A quantum dot with 10 nuclei, in a field

An electron spin 1/2 has H = 400 Sᶻ + Σ A S·I (model values, MHz) with 4 × ²⁷Al (I = 5/2, A = 60) and 6 × ²⁷Al (I = 5/2, A = 12). Bound the lowest energy E at M = Sᶻ + Σ Iᶻ = −35/2, 1/2 and 15/2.

Bounds are rounded outwards (lower ones down, upper ones up), and the pieces' minima and the coefficients in Hψ/ψ are rounded down. Gains and percentages come from the printed bounds.

A star of bonds has no sign problem, so by Perron–Frobenius each group's total spin K is maximal in the lowest state, K = (10, 15). Give each a piece A S·K + βSᶻ − μm, with m = Sᶻ + Kᶻ. These sum to H − μM if Σβ = 400 + μ, and then E ≥ μM + the sum of their minima. Their lower Breit–Rabi levels are −A/4 − μm − ½√(A²(K+½)² + 2Aβm + β²), or AK/2 ± β/2 − μm in the stretched states m = ±(K+½). With μ = 0, β = (351, 49) gives E ≥ −494.646 − 119.243 = −613.889 at every M.

Barta's bound is E ≥ min Hψ/ψ for any ψ > 0, with the off-diagonal elements made negative. View a group as 2K qubits with n up, and take ψ = Π zⁿ. To the diagonal energy, flip-flops add −Σ|A|z(2K − n)/2 with the electron up, and −Σ|A|n/(2z) with it down.

M = −35/2. The basis state Sᶻ = 1/2, Kᶻ = (−10, −8) gives E ≤ (400 − 60×10 − 12×8)/2 = −148. With μ = −12 the minima are:
  A = 60, β = 229, at m = −9/2: −15 − 54 − ½√(630² − 123660 + 229²) ≥ −354.343
  A = 12, β = 159, at m = −27/2: −3 − 162 − ½√(186² − 51516 + 159²) ≥ −210.720
So E ≥ −354.343 − 210.720 + 210 = −355.063. With z = (0.55, 0.076), Hψ/ψ is at least:
  electron up, Σn = 7: −533.68 + 46.5n₁ + 6.456n₂, least at (0, 7): −488.488
  electron down, Σn = 8: 190 − 84.546n₁ − 84.948n₂, least at (0, 8): −489.584
So E ≥ −489.584 by Barta. Diagonalizing 17 states certifies [−343.354, −343.353], with ⟨Kᶻ⟩ ≈ (−3.81, −13.68).

M = 1/2. The basis state Sᶻ = −1/2, Kᶻ = (10, −9) gives E ≤ −(400 + 60×10 − 12×9)/2 = −446. With μ = −6 the minima are:
  A = 60, β = 144, at m = 11/2: −15 + 33 − ½√(630² + 95040 + 144²) ≥ −340.007
  A = 12, β = 250, at m = −11/2: −3 − 33 − ½√(186² − 33000 + 250²) ≥ −162.586
So E ≥ −340.007 − 162.586 − 3 = −505.593. With z = (1.4, 1.5), Hψ/ψ is at least:
  electron up, Σn = 25: −1300 + 72n₁ + 15n₂, least at (0, 25): −925
  electron down, Σn = 26: 190 − 51.429n₁ − 10n₂, least at (20, 6): −898.58
So E ≥ −925 by Barta. Diagonalizing 42 states certifies [−497.28, −497.27], with ⟨Kᶻ⟩ ≈ (6.58, −5.72).

M = 15/2. The basis state Sᶻ = −1/2, Kᶻ = (10, −2) gives E ≤ −(400 + 60×10 − 12×2)/2 = −488. With μ = −5 the minima are:
  A = 60, β = 121, at m = 15/2: −15 + 37.5 − ½√(630² + 108900 + 121²) ≥ −338.208
  A = 12, β = 274, at m = −1/2: −3 − 2.5 − ½√(186² − 3288 + 274²) ≥ −168.583
So E ≥ −338.208 − 168.583 − 37.5 = −544.291. With z = (1.7, 12), Hψ/ψ is at least:
  electron up, Σn = 32: −3370 + 81n₁ + 78n₂, least at (2, 30): −868
  electron down, Σn = 33: 190 − 47.648n₁ − 6.5n₂, least at (20, 13): −847.46
So E ≥ −868 by Barta. Diagonalizing 37 states certifies [−534.61, −534.60], with ⟨Kᶻ⟩ ≈ (7.90, 0.01).

Each bound's distance from the upper end of E's enclosure, relative to that end's gain below the basis state. The last two bounds optimize a log ψ that is quadratic in the n's:
M | gain | pieces | Barta | quadratic, lower | quadratic, upper
−35/2 | 195.353 | 6.0% | 75% | −345.66 (1.2%) | −343.352 (<0.01%)
1/2 | 51.27 | 16% | 834% | −525.91 (56%) | −497.01 (0.51%)
15/2 | 46.6 | 21% | 715% | −563.03 (61%) | −534.26 (0.73%)